Envelope bounds from Coulomb and oscillator tangents

(a) A particle in three dimensions has H = −∇² + V with V = r/2 − 8/(r + 1) (ħ²/2m = 1). E(n, ℓ) is the level with n radial nodes and angular momentum ℓ. Enclose E(0, 4), E(1, 0) and E(1, 2).
(b) As in (a), with V = r − 8/(r + 1).
(c) As in (a), with V = 8r − 8/(r + 1).

Bounds are rounded outwards (lower ones down, upper ones up). Percentage gaps come from the rounded numbers as printed.

(a) Here V′ = 1/2 + 8/(r + 1)², and
  (r²V′)′ = r + 16r/(r + 1)³ ≥ 0
  (V′/r)′ = −1/(2r²) − 8(3r + 1)/(r²(r + 1)³) ≤ 0
So V is convex in −1/r and concave in r². It lies above each tangent A − Z/r, with levels A − Z²/(2n + 2ℓ + 2)², and below each tangent B + ω²r², with levels B + ω(4n + 2ℓ + 3).

E(0, 4). The best Coulomb contact solves r³V′ = 50, near r = 3.92. At r = 4, Z = r²V′ = 328/25 and A = V + rV′ = 92/25, so E ≥ 92/25 − (164/125)² = 30604/15625 > 1.95. For the oscillator r³V′ = 121/2 near 4.25. At r = 4, ω² = V′/(2r) = 41/400 and B = V − rV′/2 = −31/25, so E ≤ −31/25 + 11√(41/400) = 11√41/20 − 31/25 < 2.29.

E(1, 0). The best Coulomb contact solves r³V′ = 8, near r = 1.72. At r = 3/2, Z = r²V′ = 801/200 and A = V + rV′ = 11/50, so E ≥ 11/50 − (801/800)² > −0.79. For the oscillator r³V′ = 49/2 near 2.87. At r = 3, ω² = V′/(2r) = 1/6 and B = V − rV′/2 = −2, so E ≤ −2 + 7√(1/6) = 7√6/6 − 2 < 0.86.

E(1, 2). The best Coulomb contact solves r³V′ = 32, near r = 3.23. At r = 3, Z = r²V′ = 9 and A = V + rV′ = 5/2, so E ≥ 5/2 − (9/8)² = 79/64 > 1.23. For the oscillator r³V′ = 121/2 near 4.25. At r = 4, ω² = V′/(2r) = 41/400 and B = V − rV′/2 = −31/25, so E ≤ −31/25 + 11√(41/400) = 11√41/20 − 31/25 < 2.29.

The bounds, and their gap as a share of the state's kinetic energy, are
level | lower | upper | numerical (uncertified) | kinetic energy (uncertified) | gap
E(0, 4) | 1.95 | 2.29 | 2.136 | 1.68 | 20%
E(1, 0) | −0.79 | 0.86 | 0.231 | 1.44 | 115%
E(1, 2) | 1.23 | 2.29 | 1.845 | 1.67 | 63%

(b) Here V′ = 1 + 8/(r + 1)², and
  (r²V′)′ = 2r + 16r/(r + 1)³ ≥ 0
  (V′/r)′ = −1/r² − 8(3r + 1)/(r²(r + 1)³) ≤ 0
So V is convex in −1/r and concave in r².

E(0, 4). The best Coulomb contact solves r³V′ = 50, near r = 3.26. At r = 10/3, Z = r²V′ = 24100/1521 and A = V + rV′ = 3164/507, so E ≥ 3164/507 − (2410/1521)² > 3.73. For the oscillator r³V′ = 121/2 near 3.52. At r = 7/2, ω² = V′/(2r) = 113/567 and B = V − rV′/2 = −233/324, so E ≤ −233/324 + 11√(113/567) < 4.20.

E(1, 0). The best Coulomb contact solves r³V′ = 8, near r = 1.53. At r = 3/2, Z = r²V′ = 513/100 and A = V + rV′ = 43/25, so E ≥ 43/25 − (513/400)² > 0.07. For the oscillator r³V′ = 49/2 near 2.45. At r = 5/2, ω² = V′/(2r) = 81/245 and B = V − rV′/2 = −363/196, so E ≤ −363/196 + 7√(81/245) = 9√5/5 − 363/196 < 2.18.

E(1, 2). The best Coulomb contact solves r³V′ = 32, near r = 2.73. At r = 5/2, Z = r²V′ = 2025/196 and A = V + rV′ = 213/49, so E ≥ 213/49 − (2025/1568)² > 2.67. For the oscillator r³V′ = 121/2 near 3.52. At r = 7/2, ω² = V′/(2r) = 113/567 and B = V − rV′/2 = −233/324, so E ≤ −233/324 + 11√(113/567) < 4.20.

The bounds, and their gap as a share of the state's kinetic energy, are
level | lower | upper | numerical (uncertified) | kinetic energy (uncertified) | gap
E(0, 4) | 3.73 | 4.20 | 4.012 | 2.43 | 19%
E(1, 0) | 0.07 | 2.18 | 1.447 | 1.95 | 108%
E(1, 2) | 2.67 | 4.20 | 3.652 | 2.39 | 64%

(c) Here V′ = 8 + 8/(r + 1)², and
  (r²V′)′ = 16r + 16r/(r + 1)³ ≥ 0
  (V′/r)′ = −8/r² − 8(3r + 1)/(r²(r + 1)³) ≤ 0
So V is convex in −1/r and concave in r².

E(0, 4). The best Coulomb contact solves r³V′ = 50, near r = 1.77. At r = 7/4, Z = r²V′ = 6713/242 and A = V + rV′ = 3260/121, so E ≥ 3260/121 − (6713/2420)² > 19.24. For the oscillator r³V′ = 121/2 near 1.89. At r = 2, ω² = V′/(2r) = 20/9 and B = V − rV′/2 = 40/9, so E ≤ 40/9 + 11√(20/9) = 40/9 + 22√5/3 < 20.85.

E(1, 0). The best Coulomb contact solves r³V′ = 8, near r = 0.923. At r = 1, Z = r²V′ = 10 and A = V + rV′ = 14, so E ≥ 14 − (5/2)² = 31/4 = 7.75. For the oscillator r³V′ = 49/2 near 1.38. At r = 3/2, ω² = V′/(2r) = 232/75 and B = V − rV′/2 = 46/25, so E ≤ 46/25 + 7√(232/75) < 14.16.

E(1, 2). The best Coulomb contact solves r³V′ = 32, near r = 1.51. At r = 3/2, Z = r²V′ = 522/25 and A = V + rV′ = 568/25, so E ≥ 568/25 − (261/100)² > 15.90. For the oscillator r³V′ = 121/2 near 1.89. At r = 2, ω² = V′/(2r) = 20/9 and B = V − rV′/2 = 40/9, so E ≤ 40/9 + 11√(20/9) = 40/9 + 22√5/3 < 20.85.

The bounds, and their gap as a share of the state's kinetic energy, are
level | lower | upper | numerical (uncertified) | kinetic energy (uncertified) | gap
E(0, 4) | 19.24 | 20.85 | 20.349 | 8.34 | 19%
E(1, 0) | 7.75 | 14.16 | 12.621 | 6.07 | 106%
E(1, 2) | 15.90 | 20.85 | 19.491 | 8.12 | 61%